Diffusion coefficient of a generalized exclusion process with up to 3 particles a site

Each site of an infinite chain holds 0 to 3 particles. Strings of adjacent sites change at these rates:
10 ⇌ 01: 4 both ways
11 ⇌ 02: 6 forward, 3 back
12 ⇌ 03: 1 forward, 4 back
20 ⇌ 11: 3 forward, 6 back
21 ⇌ 12: 1 both ways
22 ⇌ 13: 3/8 forward, 3 back
30 ⇌ 21: 4 forward, 1 back
31 ⇌ 22: 3 forward, 3/8 back
32 ⇌ 23: 2 both ways
In equilibrium the sites are independent, and 0, 1, 2, 3 have probabilities 1/15, 2/15, 8/15, 4/15. Particles are conserved, so there is no gap: if nothing else is conserved, hydrodynamics predicts that a wave of small wave number k relaxes at the rate Dk². Bound the Green–Kubo coefficient D.

Bounds are rounded outwards (lower ones down, upper ones up). Percentages come from the printed bounds, and the one after “at least” is rounded down.

The density is 2, and the particle number's variance per site is χ = 2/3. By the Varadhan–Spohn formula, Dχ is the infimum of ΣPc(d + δG)². The sum is over the forward moves, of probability P, rate c and particle displacement d, and δG is the change in any weighted count G of local patterns. G = 0 gives Dχ ≤ (2/225)(4) + (4/225)(6) + (16/225) + (8/225)(3) + (16/225) + (64/225)(3/8) + (4/225)(4) + (8/225)(3) + (32/225)(2) = 24/25, so D ≤ 36/25.

Upper bounds. Let N count a pattern, with * for any site. Scaling one count optimally removes b²/A, where b = ΣPc·d·δG and A = ΣPc·δG². For G = N(13) − N(31), the flux Pc, in units of 1/50625, splits by (d, δG) as (1, −2): 512, (1, −1): 7936, (1, 0): 28680, (1, 1): 11344, (1, 2): 128. The distinct gains from a pattern of up to 2 sites that contains no 0, alone or less its mirror image:
G | b | A | D ≤
N(12) | −16/1125 | 0.4023 | 1.440
N(13) | 88/3375 | 0.3036 | 1.437
N(23) | −32/3375 | 0.3255 | 1.440
N(12) − N(21) | −32/1125 | 64/125 | 1.438
N(13) − N(31) | 176/3375 | 1456/3375 | 1.431
N(23) − N(32) | −64/3375 | 0.4918 | 1.439
Together, N(13) − N(31), N(23) − N(32) and N(12) − N(21) have A = [[21840,−17408,−18656], [−17408,24896,17536], [−18656,17536,25920]]/50625 and b = (176/3375, −64/3375, −32/1125). The weights −A⁻¹b = (−0.242, −0.0899, −0.0576) remove b·A⁻¹b, and give D ≤ 1.427.

Lower bounds. Take other reversible rates a, of either sign, on the same moves, such that forward minus backward rates in a window equal h(window less its last site) − h(window less its first). Then ΣPa·δG = 0 for every G, and Cauchy–Schwarz gives Dχ ≥ (ΣPad)²/Σ(Pa²/c).
With each rule padded to 2 sites, take a = 20 for 10→01, 40 for 11→02, 9 for 12→03, 20 for 20→11, 9 for 21→12, 2 for 22→13, 36 for 30→21, 16 for 31→22, 16 for 32→23. Then h = 20[1] + 20[2] + 36[3], where brackets test a pattern. So Dχ ≥ (104/15)²/(35048/675), and D ≥ 468/337.

Optimizing over all patterns, or all such rates, within a window:
sites | independent choices of a | D ≥ | D ≤ | seconds
2 | 3 | 1.3889 | 1.4262 | <0.01
3 | 3 | 1.3889 | 1.4247 | 0.06
4 | 24 | 1.4221 | 1.4245 | 1
5 | 78 | 1.4228 | – | 1

So 1.4228 ≤ D ≤ 1.4245, a width of 0.12% of the upper bound. The uncorrelated estimate G = 0 is too high by at least 1.0%. With the same rates at other densities (a on 4 sites, G on 3):
density | bound from G = 0 | D ≥ | D ≤
318/967 | 2.242 | 2.233 | 2.235
78/73 | 1.594 | 1.575 | 1.578
474/187 | 1.757 | 1.749 | 1.750
10062/3583 | 1.932 | 1.929 | 1.931